Order of two Bloch levels at M in a tetragonal lattice with space group P4̄c2

A particle in the infinite continuum has H = −∇² + V, with

V = −0.8 C₁ − 0.6 C₂ − 0.3 C₃
C₁ = cos x + cos y
C₂ = sin x sin y sin z
C₃ = cos x sin 2z − cos y sin 2z

The coordinates are the phases bᵢ·r of the cell's reciprocal basis, so ∇² = ∂x² + ∂y² + 1.5∂z², with energies in units of ħ²b₁²/2m. Reciprocal vectors G = (h, j, l) have integer entries, and |G|² = h² + j² + 1.5l².

At Bloch vector k = (1/2, 1/2, 0), sector A is even under (x, y, z) → (x, −y, z + π), and odd under (−x, y, z + π). Sector B is even under (−x, y, z + π) and (−y, −x, −z + π). Bound their lowest levels, E_A and E_B, and Δ = E_B − E_A.

Bounds are rounded outwards (lower ones down, upper ones up). Percentages and bounds on Δ come from the printed numbers.

Term by term V ≥ −(0.8×2 + 0.6×1 + 0.3×2) = −2.8, and subdividing the cell proves V ≥ v = −1.61.

Sector A has symmetrized waves of kinetic energy 0.5, 2, 2, …, of which 16 are needed.

function | kinetic energy t | mean square
f₁ = sin(x/2) cos(y/2) | 0.5 | 1/4
f₂ = cos(x/2) sin(y/2) sin z | 2 | 1/8
f₃ = sin(3x/2) cos(y/2) | 2.5 | 1/4
f₄ = sin(x/2) cos(3y/2) | 2.5 | 1/4
f₅ = cos(3x/2) sin(y/2) sin z | 4 | 1/8
f₆ = cos(x/2) sin(3y/2) sin z | 4 | 1/8
f₇ = sin(3x/2) cos(3y/2) | 4.5 | 1/4
f₈ = cos(3x/2) sin(3y/2) sin z | 6 | 1/8
f₉ = sin(5x/2) cos(y/2) | 6.5 | 1/4
f₁₀ = sin(x/2) cos(y/2) sin 2z | 6.5 | 1/8
f₁₁ = cos(5x/2) sin(y/2) sin z | 8 | 1/8
f₁₂ = sin(3x/2) cos(y/2) sin 2z | 8.5 | 1/8
f₁₃ = sin(x/2) cos(3y/2) sin 2z | 8.5 | 1/8
f₁₄ = cos(5x/2) sin(3y/2) sin z | 10 | 1/8
f₁₅ = sin(3x/2) cos(3y/2) sin 2z | 10.5 | 1/8
f₁₆ = sin(5x/2) cos(y/2) sin 2z | 12.5 | 1/8

C₁f₁ = (1/2) f₃ + (1/2) f₄
C₂f₁ = (1/4) f₂ − (1/4) f₅ + (1/4) f₆ − (1/4) f₈
C₃f₁ = −f₁₀ + (1/2) f₁₂ − (1/2) f₁₃
Vf₁ = −0.15 f₂ − 0.4 f₃ − 0.4 f₄ + 0.15 f₅ − 0.15 f₆ + 0.15 f₈ + 0.3 f₁₀ − 0.15 f₁₂ + 0.15 f₁₃
C₁f₃ = (1/2) f₁ + (1/2) f₃ + (1/2) f₇ + (1/2) f₉
C₂f₃ = (1/4) f₂ + (1/4) f₆ − (1/4) f₁₁ − (1/4) f₁₄
C₃f₃ = (1/2) f₁₀ − (1/2) f₁₂ − (1/2) f₁₅ + (1/2) f₁₆
Vf₃ = −0.4 f₁ − 0.15 f₂ − 0.4 f₃ − 0.15 f₆ − 0.4 f₇ − 0.4 f₉ − 0.15 f₁₀ + 0.15 f₁₁ + 0.15 f₁₂ + 0.15 f₁₄ + 0.15 f₁₅ − 0.15 f₁₆

So f₁ has energy θ = 0.5, and squared couplings (after normalization) w₂ = 0.15²/2 = 0.01125, w₃ = 0.4² = 0.16, w₄ = 0.4² = 0.16, w₅ = 0.15²/2 = 0.01125, w₆ = 0.15²/2 = 0.01125, w₈ = 0.15²/2 = 0.01125, w₁₀ = 0.3²/2 = 0.045, w₁₂ = 0.15²/2 = 0.01125 and w₁₃ = 0.15²/2 = 0.01125. Orthogonal to f₁ and f₃, H ≥ t + v ≥ 2 − 1.61 = 0.39. So E = 0.119 is a lower bound if the Schur complement of H − E on f₁ and f₃ is nonnegative. Each other function lowers that by at most the product of its couplings over t + v − E, which leaves 1/4 × [[a, b], [b, c]], with
a = 0.381 − 0.01125/0.271 − 0.16/0.771 − 0.0225/2.271 − 0.01125/4.271 − 0.045/4.771 − 0.0225/6.771 ≥ 0.1066
c = 1.981 − 0.01125/0.271 − 0.01125/2.271 − 0.16/2.771 − 0.17125/4.771 − 0.01125/6.271 − 0.01125/6.771 − 0.01125/8.271 − 0.01125/8.771 − 0.01125/10.771 ≥ 1.8337
|b| = |−0.4 − 0.01125/0.271 − 0.01125/2.271 + 0.0225/4.771 + 0.01125/6.771| ≤ 0.4401
As a > 0 and ac ≥ b², E_A ≥ 0.119. From above, f₁ + u f₃ has energy (0.5 − 0.8 u + 2.1 u²)/(1 + u²), and u = 0.24 gives E_A ≤ 0.406.

Sector B starts at t = 0.5, 2, 2.5, …, of which eleven are needed.

function | t | mean square
g₁ = cos(x/2) cos(y/2) | 0.5 | 1/4
g₂ = sin(x/2) sin(y/2) sin z | 2 | 1/8
g₃ = cos(3x/2) cos(y/2) + cos(x/2) cos(3y/2) | 2.5 | 1/2
g₄ = sin(3x/2) sin(y/2) sin z + sin(x/2) sin(3y/2) sin z | 4 | 1/4
g₅ = cos(3x/2) cos(3y/2) | 4.5 | 1/4
g₆ = sin(3x/2) sin(3y/2) sin z | 6 | 1/8
g₇ = cos(5x/2) cos(y/2) + cos(x/2) cos(5y/2) | 6.5 | 1/2
g₈ = sin(5x/2) sin(y/2) sin z + sin(x/2) sin(5y/2) sin z | 8 | 1/4
g₉ = cos(3x/2) cos(y/2) sin 2z − cos(x/2) cos(3y/2) sin 2z | 8.5 | 1/4
g₁₀ = sin(5x/2) sin(3y/2) sin z + sin(3x/2) sin(5y/2) sin z | 10 | 1/4
g₁₁ = cos(5x/2) cos(y/2) sin 2z − cos(x/2) cos(5y/2) sin 2z | 12.5 | 1/4

C₁g₁ = g₁ + (1/2) g₃
C₂g₁ = (1/4) g₂ + (1/4) g₄ + (1/4) g₆
C₃g₁ = (1/2) g₉
Vg₁ = −0.8 g₁ − 0.15 g₂ − 0.4 g₃ − 0.15 g₄ − 0.15 g₆ − 0.15 g₉
C₁g₃ = g₁ + (1/2) g₃ + g₅ + (1/2) g₇
C₂g₃ = −(1/2) g₂ − (1/4) g₄ + (1/4) g₈ + (1/4) g₁₀
C₃g₃ = −(1/2) g₉ + (1/2) g₁₁
Vg₃ = −0.8 g₁ + 0.3 g₂ − 0.4 g₃ + 0.15 g₄ − 0.8 g₅ − 0.4 g₇ − 0.15 g₈ + 0.15 g₉ − 0.15 g₁₀ − 0.15 g₁₁

Here θ = 0.5 − 0.8 = −0.3, and w₂ = 0.15²/2 = 0.01125, w₃ = 0.4²×2 = 0.32, w₄ = 0.15² = 0.0225, w₆ = 0.15²/2 = 0.01125 and w₉ = 0.15² = 0.0225. Keeping g₁ and g₃, with E = −0.449 below 2 − 1.61:
a = 0.149 − 0.01125/0.839 − 0.0225/2.839 − 0.01125/4.839 − 0.0225/7.339 ≥ 0.1222
c = 5.098 − 0.045/0.839 − 0.0225/2.839 − 0.64/3.339 − 0.32/5.339 − 0.0225/6.839 − 0.0225/7.339 − 0.0225/8.839 − 0.0225/11.339 ≥ 4.7739
|b| = |−0.8 + 0.0225/0.839 + 0.0225/2.839 + 0.0225/7.339| ≤ 0.7622
As a > 0 and ac ≥ b², E_B ≥ −0.449. From above, g₁ + u g₃ has energy (−0.3 − 1.6 u + 4.2 u²)/(1 + 2 u²), and u = 0.16 gives E_B ≤ −0.426.

So far −0.855 ≤ Δ ≤ −0.545, which already puts B lower. Now let P project on a sector's n functions of least kinetic energy, listed above or not. Ritz's upper bound ignores the rest. Schur's lower bound keeps the couplings to them, but lowers V to −1.61 among them. Aronszajn's lowers W = V + 1.61 ≥ 0 to WP(PWP)⁻¹PW, and also bounds the second level, which Temple's inequality needs.

sector | n | Ritz (upper) | Schur | Aronszajn | Temple | (upper − best lower)/splitting | time
A | 1 | 0.50 | 0.05 | 0.12 | no bound | 50% | 4 ms
A | 3 | 0.50 | 0.07 | 0.14 | −0.59 | 48% | 4 ms
A | 9 | 0.331 | 0.306 | 0.308 | 0.256 | 3.0% | 4 ms
A | 20 | 0.3163 | 0.3127 | 0.3128 | 0.2989 | 0.46% | 6 ms
A | 47 | 0.313494 | 0.313476 | 0.313476 | 0.313288 | 0.0024% | 10 ms
A | 106 | 0.3134792 | 0.3134780 | 0.3134780 | 0.3134597 | 0.00016% | 24 ms
B | 1 | −0.30 | −0.55 | −0.50 | −0.86 | 27% | 3 ms
B | 3 | −0.428 | −0.446 | −0.445 | −0.459 | 2.3% | 4 ms
B | 7 | −0.4375 | −0.4412 | −0.4411 | −0.4475 | 0.48% | 4 ms
B | 16 | −0.440605 | −0.440684 | −0.440683 | −0.440977 | 0.010% | 4 ms
B | 37 | −0.4406750 | −0.4406764 | −0.4406764 | −0.4406862 | 0.00019% | 7 ms

Hence −0.7541556 ≤ Δ ≤ −0.7541530, and B is lower. Among all the levels at this k (uncertified), E_A is shared by bands 2 and 3 and E_B is band 1.

First-order perturbation theory gives Δ = −0.8. Second order gives 0.5 − 0.01125/1.5 − 0.32/2 − 0.0225/3.5 − 0.01125/5.5 − 0.045/6 − 0.0225/8 ≈ 0.31371 for A, which is provably too high, by about 0.031% of |Δ|. For B it gives −0.3 − 0.01125/1.5 − 0.32/2 − 0.0225/3.5 − 0.01125/5.5 − 0.0225/8 ≈ −0.47879, which is provably too low, by about 5.1% of |Δ|.

Against E_B ≈ −0.440676, at n = 7 the Ritz value, −0.437575, is 0.003101 too high and the Schur bound, −0.441164, is 0.000488 too low. The omitted part of the state has mean kinetic energy 7.8 and mean potential −0.6 (uncertified), where the bound assumes −1.61. Giving every omitted function the least of their kinetic energies, 6.5, makes the Schur bound −0.442096, which multiplies its error by 2.9. Using the floor −2.8 instead makes the Schur bound −0.441975, which multiplies its error by 2.7.